Error bounds on the dipole moment μ_z of diazirine

Diazirine, CH₂N₂, has the SMILES C1N=N1, whose order numbers its heavy atoms. The conformer taken has these (x, y, z) in Å and their images under x → −x and y → −y: C1 (0, 0, 0.32), N2 (0, −0.61, −1.03), H on C1 (−0.93, 0, 0.87). Ĥ is the Coulomb Hamiltonian of 10 electrons (12 more are frozen) in 9 orbitals: 1b₁² 5a₁² 6a₁² 2b₁² 3b₂² of Hartree–Fock (RHF) in cc-pVDZ, and the span of their 4 most occupied MP2 natural virtuals. Its rounded integrals define a finite-basis problem, not the continuum one. Energies are in mEh, with totals counted from E(RHF) = −147.847 Eh. The Fock levels are 1b₁ −683 (42% on C1), 5a₁ −661, 6a₁ −579, 2b₁ −488, 3b₂ −405 (42% on C1), 1a₂ 226, 4b₂ 381 (42% on C1), 7a₁ 678 (63% on C1) and 5b₂ 908. Percentages are uncertified weights of orbitals on atoms and, below, of vectors in excitations i → a of the RHF determinant (only the largest are listed).

ψ is the lowest of 1374 ¹A₁ states (in C₂v), and A is the dipole moment μ_z, Σqz over all charges q, about the centre of nuclear charge (in D). Operators are projected on these states. Enclose ⟨A⟩ in ψ from the means E, a and standard deviations σ, Δ of Ĥ, A in trial states φ: configuration interaction truncated by excitation rank. A sharp floor under the second level may be used. Bounds are rounded outwards. Widths are taken from the printed bounds; other table entries, intermediate steps and diagnostics use unrounded values.

As an exception, ratios quoted in the text come from the printed numbers. Bounds on sin θ and the margin after ± are rounded up, and the worst-case cos θ down.

The one-electron matrix of A has the rounded eigenvalues −5.3, −3.38, −2.84, 0.71, 1.98, 2.45, 2.58, 3.04, 3.66, and the frozen electrons add 3.85. Filling the unrounded ones from either end with 5 pairs gives A₋ = −13.9 ≤ A ≤ A₊ = 31.3. Shell by shell, RHF gives 3.849 (frozen electrons) − 2×2.297 (1b₁) − 2×0.301 (5a₁) + 2×1.740 (6a₁) − 2×0.548 (2b₁) + 2×0.415 (3b₂) ≈ 1.87. The determinant's Δ² = 2×3.08² (3b₂ → 4b₂) + 2×1.92² (5a₁ → 7a₁) + … ≈ 5.15², and its σ² = 453² is 13% 6a₁ 2b₁ → 1a₂ 5b₂, 10% 5a₁ 3b₂ → 4b₂ 7a₁ and 7.0% 1b₁ 2b₁ → 1a₂². The second ¹A₁ level (84% 3b₂ → 4b₂), rounded down, is β = 406. A verified Cholesky factorization of Ĥ − β plus a rank-one term proves that only ψ lies below it (this step needs the whole matrix, and is not timed below).

Write ψ = φ cos θ + χ sin θ, with χ ⊥ φ. Any admixture of levels above β adds to the spread of φ's energy, so (Temple, Eckart) tan θ ≤ σ/(β − E), which for CISD is 140.9/(406 + 111.5): at worst, sin θ = 0.263 and cos θ = 0.9647. If B ⪰ 0 has mean b in φ, Cauchy–Schwarz gives ⟨B⟩ ≥ ⟨ψ|B|φ⟩²/b ≥ (b cos θ − Δ sin θ)²/b for a positive bracket (Weinhold). Here a = 1.88 and Δ = 4.437. For B = A + 13.9 the bracket is 15.78×0.9647 − 4.437×0.263 = 14.06, so ⟨A⟩ ≥ −13.9 + 14.06²/15.78 ≈ −1.4. For B = 31.3 − A the bracket is 29.42×0.9647 − 4.437×0.263 = 27.21, so ⟨A⟩ ≤ 31.3 − 27.21²/29.42 ≈ 6.2. Without Δ, the bound a ± (A₊ − A₋) sin θ = 1.88 ± 11.9 is 3.1 times as wide.

The same steps for each trial state, with the milliseconds taken to find it, give:
φ | dimension | ms | E | σ | a | Δ | sin θ ≤ | lower | upper
RHF | 1 | <0.1 | 0.0 | 453 | 1.87 | 5.15 | 0.745 | −11.1 | 22.9
CISD | 70 | 0.4 | −111.5 | 141 | 1.88 | 4.44 | 0.263 | −1.4 | 6.2
CISDT | 276 | 3 | −112.2 | 134 | 1.84 | 4.42 | 0.251 | −1.3 | 5.8
CISDTQ | 724 | 30 | −118.1 | 22.6 | 1.85 | 4.36 | 0.0432 | 1.44 | 2.28
CISDTQ5 | 1118 | 130 | −118.1 | 18.6 | 1.84 | 4.36 | 0.0356 | 1.51 | 2.19
CISDTQ56 | 1331 | 230 | −118.2 | 1.41 | 1.842 | 4.36 | 0.00269 | 1.818 | 1.867

The RHF value, 1.86802, is first excluded by CISDTQ56, and that proves that correlation in this space lowers ⟨A⟩ by 0.001 to 0.051 D. ⟨A⟩ is positive, as CISDTQ is the first to prove. The width at CISDTQ56 is 191% of 0.0256, the distance from RHF's 1.8680 to the uncertified true 1.8424.

Diagonalization (uncertified) gives E₀ = −118.22 and ⟨A⟩ = 1.8424, and locates the slack. For some of the trial states, the table compares the bound on sin θ that an exact E₀ would allow with the true value, and then shows what the error χ is made of and how much it changes ⟨A⟩:
φ | E − E₀ | Eckart's √((E − E₀)/(β − E₀)) | true sin θ | χ | unsigned cosine of χ and (A − a)φ | linear term, sin 2θ ⟨χ, Aφ⟩ | ⟨A⟩ − a
CISD | 6.7 | 0.12 | 0.052 | 79% quadruples | 0.073 | −0.034 | −0.033
CISDT | 6.0 | 0.11 | 0.048 | 90% quadruples | 0.017 | 0.0071 | 0.0064
CISDTQ | 0.12 | 0.016 | 0.0055 | 59% 6-fold excitations | 0.057 | −0.0027 | −0.0027
CISDTQ5 | 0.078 | 0.013 | 0.0043 | 97% 6-fold excitations | 0.0042 | 0.00016 | 0.00015
CISDTQ56 | 0.00033 | 0.00080 | 0.00024 | 81% 8-fold excitations | 0.0020 | −4.1×10⁻⁶ | −4.0×10⁻⁶

At CISDT, the bound on sin θ is 5.2 times the truth: it allows for an error only 524 above E₀, while the root-mean-square excitation is 2770. For CISDT, (A − a)φ is 91% singles and χ mainly quadruples, and taking the two as parallel overstates the linear term 59-fold.

With CISDTQ56's sin θ ≤ 0.00269, other observables are bounded too:
observable | range | RHF | a | Δ | lower | upper
occupation of 1a₂, the number of electrons in that orbital | [0, 2] | 0 | 0.0746 | 0.356 | 0.0727 | 0.0766
inverse-distance sum at N3, Σ1/r over the active electrons, with r measured from the N3 nucleus, averaged over its C₂v images (in a₀⁻¹) | [4.65, 7.64] | 5.2843 | 5.2969 | 0.314 | 5.2951 | 5.2986